A conformal image of the disc, of degree 6

The region is the image of |z| < 1 under f = z + z²/2 + z³/3 + z⁴/8 + z⁵/10 + z⁶/24. Bound the lowest eigenvalue λ of the continuum −∇² with a hard wall.

Bounds are rounded outwards (lower ones down, upper ones up). Gaps and percentages come from the printed bounds.

Here f′ = 1 + z + z² + z³/2 + z⁴/2 + z⁵/4. As (1 − z)f′ = 1 − z³/2 − z⁵/4 − z⁶/4 has a positive real part, f is close-to-convex and so one-to-one (Kaplan). Pulled back to the disc, with z = r exp(iθ), the problem is −∇²ψ = λ|f′|²ψ. The area is π(1 + 1/2 + 1/3 + 1/16 + 1/20 + 1/96) ≤ 1.95625π, so with j = 2.4048255…, Faber–Krahn gives λ ≥ j²/1.95625 ≥ 2.956. The trial state 1 − r² gives λ ≤ 1/(1/6 + 1/24 + 1/60 + 1/480 + 1/840 + 1/5376) ≤ 4.378. The torsion function solves −∇²w₁ = |f′|² term by term:

source | term of w₁ | ∫source×w₁/π
1 | (1 − r²)/4 | 173/896
r² | (1 − r⁴)/16 | 0.06798
r⁴ | (1 − r⁶)/36 | 0.03516
r⁶/4 | (1 − r⁸)/256 | 0.00540
r⁸/4 | (1 − r¹⁰)/400 | 0.00366
r¹⁰/16 | (1 − r¹²)/2304 | 0.00066
2r × cos θ | (r − r³)/4 × cos θ | 481/6720
2r³ × cos θ | (r − r⁵)/12 × cos θ | 0.03704
r⁵ × cos θ | (r − r⁷)/48 × cos θ | 0.01137
r⁷/2 × cos θ | (r − r⁹)/160 × cos θ | 0.00386
r⁹/4 × cos θ | (r − r¹¹)/480 × cos θ | 0.00139
2r² × cos 2θ | (r² − r⁴)/6 × cos 2θ | 43/2016
r⁴ × cos 2θ | (r² − r⁶)/32 × cos 2θ | 0.00652
r⁶ × cos 2θ | (r² − r⁸)/60 × cos 2θ | 0.00441
r⁸/4 × cos 2θ | (r² − r¹⁰)/384 × cos 2θ | 0.00080
r³ × cos 3θ | (r³ − r⁵)/16 × cos 3θ | 1/336
r⁵ × cos 3θ | (r³ − r⁷)/40 × cos 3θ | 0.00202
r⁷/2 × cos 3θ | (r³ − r⁹)/144 × cos 3θ | 0.00073
r⁴ × cos 4θ | (r⁴ − r⁶)/20 × cos 4θ | 0.00113
r⁶/2 × cos 4θ | (r⁴ − r⁸)/96 × cos 4θ | 0.00041
r⁵/2 × cos 5θ | (r⁵ − r⁷)/48 × cos 5θ | 1/8064

The last column adds up to m₁ ≤ 0.47163. The disc with the same torsional rigidity πm₁ has a lower level (Kohler-Jobin), so λ ≥ j²/√(8m₁) ≥ 2.9772. Iterate −∇²wₙ₊₁ = |f′|²wₙ exactly, with mₙ = ∫|f′|²wₙ/π and m₀ = area/π. Then wₙ has the energy m₂ₙ₋₁/m₂ₙ, an upper bound, and the variance m₂ₙ₋₂/m₂ₙ − (m₂ₙ₋₁/m₂ₙ)². From below, Payne–Rayner's (∫ψ)² ≥ (4π/λ)∫ψ² gives λ²ⁿ⁺¹ ≥ 4/m₂ₙ, and Temple can use λ₂ ≥ 5.91, twice Faber–Krahn's bound (Krahn–Szegő).

n | m₂ₙ₋₁ | m₂ₙ | variance | Payne–Rayner | Temple | upper | Temple's gap/upper | time so far
1 | 0.4716227 | 0.1522619 | 3.254 | 2.9727 | 1.940 | 3.098 | 37% | 4 ms
2 | 0.05072176 | 0.01698208 | 0.045 | 2.9813 | 2.971 | 2.987 | 0.54% | 20 ms
3 | 0.005690904 | 0.001907416 | 0.0015 | 2.9820 | 2.98305 | 2.98357 | 0.017% | 70 ms

The best mixtures of the first two, three and four iterates put λ in [2.9766, 2.9840], [2.983432, 2.983451] and [2.983449, 2.983450]. Against the last upper bound, Faber–Krahn is 0.92% too low, and Kohler-Jobin 0.21%.